Consistent marginals for the spin-(1, ½) Ising chain with single-ion anisotropy and a field along z

Each cell n ∈ ℤ has spins aₙ and bₙ of lengths 1 and ½ (ħ = 1), and

H = Σₙ [−aˣₙbˣₙ − bˣₙaˣₙ₊₁ − 0.25 (aᶻₙ)² − 0.5 (aᶻₙ + bᶻₙ)].

Bound the ground-state energy per cell, e, by requiring a cluster's density matrix to look translation invariant.

Gaps and percentages come from the printed, rounded numbers, unless stated otherwise.

On the consecutive sites a₁, b₁, a₂, b₂ (written a₁…b₂), sharing each term equally among its copies gives

K = −(1/2) (aˣ₁bˣ₁ + aˣ₂bˣ₂) − bˣ₁aˣ₂ − (1/8) [(aᶻ₁)² + (aᶻ₂)²] − (1/4) (aᶻ₁ + aᶻ₂ + bᶻ₁ + bᶻ₂),

whose translates add up to H. The sectors of K begin at −1.3758 for even parity of the number of steps down from all spins up and −1.350 for odd. So e ≥ −1.3758 (bounds are verified and rounded outwards). Averaged over translations, the true state has the same reduced density matrix (marginal) on a₁b₁ and a₂b₂, and minimizing ⟨K⟩ under that condition raises the bound to −1.3282. To see what matters, each row below requires one more operator to have the same mean on all its copies in the cluster. Each was picked for its gain and simplicity, from up to 13 tried at that step. Any last rows that gained almost nothing are left out.

operator | copies' means in the previous optimal density matrix | e ≥ | part of the full gain so far | lost if only this row is dropped (from unrounded values)
aᶻₙ | 0.84, 0.45 | −1.3434 | 68% | 22%
bᶻₙ | 0.17, 0.31 | −1.3310 | 94% | 26%
(aᶻₙ)² | 0.761, 0.706 | −1.3285 | 99% | 5%

The multipliers of these conditions add terms that cancel between translates. Rounded, they give the certificate

K′ = −0.5 aˣ₁bˣ₁ − 0.5 aˣ₂bˣ₂ − bˣ₁aˣ₂ − 0.25 (aᶻ₂)² − 0.1 aᶻ₁ − 0.4 aᶻ₂ − 0.4 bᶻ₁ − 0.1 bᶻ₂.

The sectors of K′ begin at −1.33143 for even parity and −1.322 for odd. So e ≥ −1.3315. The last row's −1.3285 uses the multipliers before rounding, and the full −1.3282 uses all the conditions, in separate certificates.

On b₁…b₃, equal shares give −1.33074, and equal marginals on b₁a₂b₂ and b₂a₃b₃ give −1.32281.

operator | copies' means in the previous optimal density matrix | e ≥ | part of the full gain so far | lost if only this row is dropped (from unrounded values)
bᶻₙ | 0.25, 0.15, 0.25 | −1.32531 | 68% | under 0.1%
(aᶻₙ)²bᶻₙ | 0.169, 0.193 | −1.32405 | 84% | 2%
bᶻₙ(aᶻₙ₊₁)² | 0.177, 0.162 | −1.32346 | 92% | 2%
aᶻₙbᶻₙ | 0.148, 0.154 | −1.32341 | 92% | 1%
bᶻₙaᶻₙ₊₁ | 0.154, 0.148 | −1.32331 | 94% | 1%

Rounded, the multipliers of these conditions give

K″ = −0.5 aˣ₂bˣ₂ − 0.5 aˣ₃bˣ₃ − 0.5 bˣ₁aˣ₂ − 0.5 bˣ₂aˣ₃ − 0.125 (aᶻ₂)² − 0.125 (aᶻ₃)² − 0.25 aᶻ₂ − 0.25 aᶻ₃ − 0.16 bᶻ₁ − 0.18 bᶻ₂ − 0.16 bᶻ₃ − 0.06 (aᶻ₂)²bᶻ₂ + 0.06 (aᶻ₃)²bᶻ₃ + 0.06 bᶻ₁(aᶻ₂)² − 0.06 bᶻ₂(aᶻ₃)² − 0.02 aᶻ₂bᶻ₂ + 0.02 aᶻ₃bᶻ₃ + 0.02 bᶻ₁aᶻ₂ − 0.02 bᶻ₂aᶻ₃.

The sectors of K″ begin at −1.32340 for even parity and −1.318 for odd. So e ≥ −1.32340. The last row's −1.32331 uses the multipliers before rounding, and the full −1.32281 uses all the conditions, in separate certificates.

Matrix-product states of bond dimension χ give e ≤ −1.3178 (χ = 2 to 32). The best product state found has −1.31313, so the correlation energy is about 0.00467. The table's three lower bounds impose no condition, equal means for the terms of H, and equal marginals. The gap from the third to −1.3178 is given relative to the correlation energy.

best cluster tried of each length | states | no condition | terms of H | marginals | gap | time
b₁a₂b₂ | 12 | −1.345 | −1.345 | −1.345 | 582% | 0.3 s
a₁…b₂ | 36 | −1.3758 | −1.3283 | −1.3282 | 223% | 0.03 s
b₁…b₃ | 72 | −1.33074 | −1.3229 | −1.32281 | 107% | 0.05 s
a₁…b₃ | 216 | −1.350 | −1.3206 | −1.3204 | 56% | 0.3 s
b₁…b₄ | 432 | −1.3268 | −1.3194 | −1.3192 | 30% | 3 s

Hence −1.3192 ≤ e ≤ −1.3178. The lower bound comes from the marginals on b₁…b₄, by a separate certificate that is not printed. On b₁…b₄, operators outside H close 13% of the gap left at −1.3194.

uncertified mean | optimum on 4 spins | on 7 | trial state
aˣₙbˣₙ | 0.374 | 0.386 | 0.391
bˣₙaˣₙ₊₁ | 0.374 | 0.386 | 0.391
(aᶻₙ)² | 0.719 | 0.698 | 0.691
aᶻₙ | 0.600 | 0.573 | 0.564
bᶻₙ | 0.199 | 0.173 | 0.164

The optimum has entropy under 0.01 bits on a₁…b₂ but 0.95 on a₁b₁, a drop that no translation-invariant state can have. On b₁…b₄ the drop is 0.99 bits.

With coefficient g on O = aᶻₙ + bᶻₙ, equal marginals within a₁…b₃ and freshly optimized trial states with χ ≤ 16 give:

g | e ≥ | e ≤ | product state | gap | ⟨O⟩ at the optimum | in the trial state
−0.25 | −1.180044 | −1.179995 | −1.179678 | 15% | 0.375 | 0.374
−0.5 | −1.3204 | −1.3178 | −1.31313 | 56% | 0.757 | 0.728
−0.75 | −1.5617 | −1.5516 | −1.5202 | 32% | 1.154 | 1.185
−1 | −1.8783 | −1.8747 | −1.7923 | 4.4% | 1.345 | 1.360
−1.5 | −2.58154 | −2.58102 | −2.50000 | 0.64% | 1.443 | 1.445